Moment hierarchy for the spin-3/2 Heisenberg model on a six-coordinated trigonal net, J = (0.8, −0.5, 1)

Spins 3/2 sit on an infinite six-coordinated trigonal net. Its 3D cell has three sites (A1 to A3), and A2(0,−1,0) is A2 shifted by (0,−1,0) cells. Each cell's nine bonds form three symmetry classes:
class 1, J₁ = 0.8: A1–A2, A1–A3, A2–A3 (making triangles)
class 2, J₂ = −0.5: A1–A2(0,−1,0), A1–A3(1,0,0), A2–A3(0,0,1) (making chains)
class 3, J₃ = 1: A1–A2(1,−1,1), A1–A3(1,1,1), A2–A3(−1,1,1) (making chains)
H = Σ J Sᵢ·Sⱼ counts each bond once, with ħ = 1. Bound the ground-state energy per site, e.

Bounds and proved ranges are rounded outwards (lower ends down, upper ends up), and a tiny safety margin can shift even round values. Gaps and percentages come from the printed numbers.

Let c₁, c₂, c₃ be the means of ⟨S·S⟩ over each class. Then e = 0.8 c₁ − 0.5 c₂ + c₃. Adding angular momenta shows −c₂ ≥ −9/4 on a bond, 2c₃ ≥ −6 on a two-arm star (A1, A2(1,−1,1), A3(1,1,1)) and 3c₁ ≥ −21/4 on a triangle (A1, A2, A3). Multiplying by 0.5, 0.5 and 4/15 and summing gives e ≥ −5.5250.

Any state bounds e from above. These repeat a unit along the given cell vectors, perhaps with commuting or disjoint gates on top, so that interval arithmetic can evaluate them on the infinite lattice.
optimized unit | repeated by | e ≤
21 unentangled spins | (2,1,0) (1,0,2) (1,−1,−1) | −3.4919
21 spins with 63 commuting gates exp(−iθSᶻSᶻ), one a bond, in local axes | (2,1,0) (1,0,2) (1,−1,−1) | −3.8142
one 8-site, one 7-site and one 6-site cluster | (2,1,0) (1,0,2) (1,−1,−1) | −3.7240
one 8-site, one 7-site and one 6-site cluster joined by eight 2-site gates | (2,1,0) (1,0,2) (1,−1,−1) | −3.7979

The matrix ⟨P†Q⟩ over any list of operators is positive semidefinite in every state. A ground state averaged over symmetries keeps its energy, so entries can be equated under translations and 3 point operations, and many vanish or coincide by spin symmetries and time reversal. Optimizing over the remaining entries, or moments, is a semidefinite program, whose dual certificate is verified in interval arithmetic. The list is centred on A1, with 1 included, and reach is the sum of an operator's sites' distances from the centre, in bonds. For example, with A1, A2, A2(0,−1,0) as sites 0 to 2, the matrix's real part, summed over components, includes
P \ Q | S₀ | S₁ | S₂ | iS₀×S₁ | iS₀×S₂
S₀ | 15/4 | c₁ | c₂ | −c₁ | −c₂
S₁ | c₁ | 15/4 | ⟨S₁·S₂⟩ | c₁ | 0
S₂ | c₂ | ⟨S₁·S₂⟩ | 15/4 | 0 | c₂
iS₀×S₁ | −c₁ | c₁ | 0 | 225/16 − c₁ − ⟨(S₀·S₁)²⟩ | (15/4)⟨S₁·S₂⟩ − Re⟨(S₀·S₁)(S₀·S₂)⟩
iS₀×S₂ | −c₂ | 0 | c₂ | (15/4)⟨S₁·S₂⟩ − Re⟨(S₀·S₁)(S₀·S₂)⟩ | 225/16 − c₂ − ⟨(S₀·S₂)²⟩

rung | operators added (how many) | moments | e ≥ | relative gap to −3.8142 | uncertified c₁, c₂, c₃ | seconds
1 | Sᵢ to reach 1 (7) | 17 | −7.1251 | 87% | −1.88, 3.75, −3.75 | <0.1
2 | Sᵢ·Sⱼ on bonds to reach 2 (7) | 39 | −7.1251 | 87% | −1.88, 3.75, −3.75 | <0.1
3 | Sᵢ×Sⱼ on bonds to reach 3 (35) | 797 | −4.8923 | 28% | −1.37, 2.16, −2.71 | 0.5
4 | rank-2 SᵢSⱼ on bonds to reach 2 (7) | 797 | −4.8923 | 28% | −1.37, 2.16, −2.71 | 0.4
5 | three-spin products to reach 2 (60) | 1343 | −4.8387 | 27% | −1.34, 2.13, −2.70 | 2
6 | Sᵢ to reach 2 (35); Sᵢ·Sⱼ on bonds to reach 5 (171); rank-2 SᵢSⱼ on bonds to reach 3 (35) | 4495 | −4.2930 | 13% | −1.32, 1.21, −2.63 | 27
Rank 2 is the symmetric traceless part of the tensor product. Three-spin products live on connected triples, as Sᵢ(Sⱼ·Sₖ) and Sᵢ·(Sⱼ×Sₖ). The levels of a bond require −c₂ ≥ −2.25, but rungs 1 and 2 have −3.75 and −3.75. Rung 3 has −2.16.

Starting from rung 5's −4.8387, each group of operators is either dropped or extended by one shell, and the extensions' gains were used to choose rung 6:
operators | e ≥ if dropped | next reach (how many) | moments | e ≥ if extended
Sᵢ | −5.0191 | 2 (35) | 2318 | −4.3039
Sᵢ·Sⱼ on bonds | −4.8613 | 3 (35) | 1652 | −4.8299
Sᵢ×Sⱼ on bonds | −5.8038 | 4 (39) | 1479 | −4.8387
rank-2 SᵢSⱼ on bonds | −4.8387 | 3 (35) | 1652 | −4.8387
three-spin products | −4.8923 | not run | – | –
Dropping Sᵢ×Sⱼ on bonds costs most, 0.9651 or 94% of that rung's gap. Of the extensions that were run, that of Sᵢ gains most, 0.5348 or 52% of that rung's gap.

Rung 6 raises the −5.5250 worked out above to −4.2930, with a separate certificate that isn't printed. So −4.2930 ≤ e ≤ −3.8142, which is 0.3223 to 0.8011 below the unentangled state's −3.4919. Minimizing and maximizing a mean under rung 5 and e ≤ −3.8142 bounds it too.
symmetry-averaged mean | rung 6, uncertified | best trial state | proved range
c₁ | −1.319 | −0.999 | −1.742 to 0.081
c₂ | 1.206 | 1.164 | ≥ −0.174
c₃ | −2.635 | −2.433 | −2.987 to −1.483
S·S on A1–A2(1,0,0) (2 steps) | −0.325 | not run | −3.267 to 2.105
S·S on A1–A1(1,0,0) (2 steps) | −0.728 | not run | −3.267 to 2.105
S·S on A1–A2(1,−1,0) (3 steps) | 0.366 | not run | not run
S·S on A1–A1(0,0,1) (3 steps) | 0.021 | not run | not run

At other values of J₂, rung 5 and a state with commuting gates, its repeating unit and angles chosen afresh for each row, give these bounds, beside the rung's uncertified means:
J₂ | e ≥ | e ≤ | relative gap | c₁ | c₂ | c₃ | S·S on A1–A2(1,0,0)
−1.1 | −6.1445 | −4.6558 | 32% | −1.32 | 2.20 | −2.66 | −1.21
−0.9 | −5.7049 | −4.3498 | 31% | −1.33 | 2.19 | −2.67 | −1.20
−0.7 | −5.2689 | −4.0683 | 30% | −1.33 | 2.17 | −2.69 | −1.18
−0.3 | −4.4201 | −3.6157 | 22% | −1.34 | 2.05 | −2.73 | −1.10
−0.1 | −4.0339 | −3.4345 | 17% | −1.35 | 1.73 | −2.78 | −0.92
0.3 | −4.4531 | −3.2120 | 39% | −1.34 | −2.23 | −2.71 | 1.08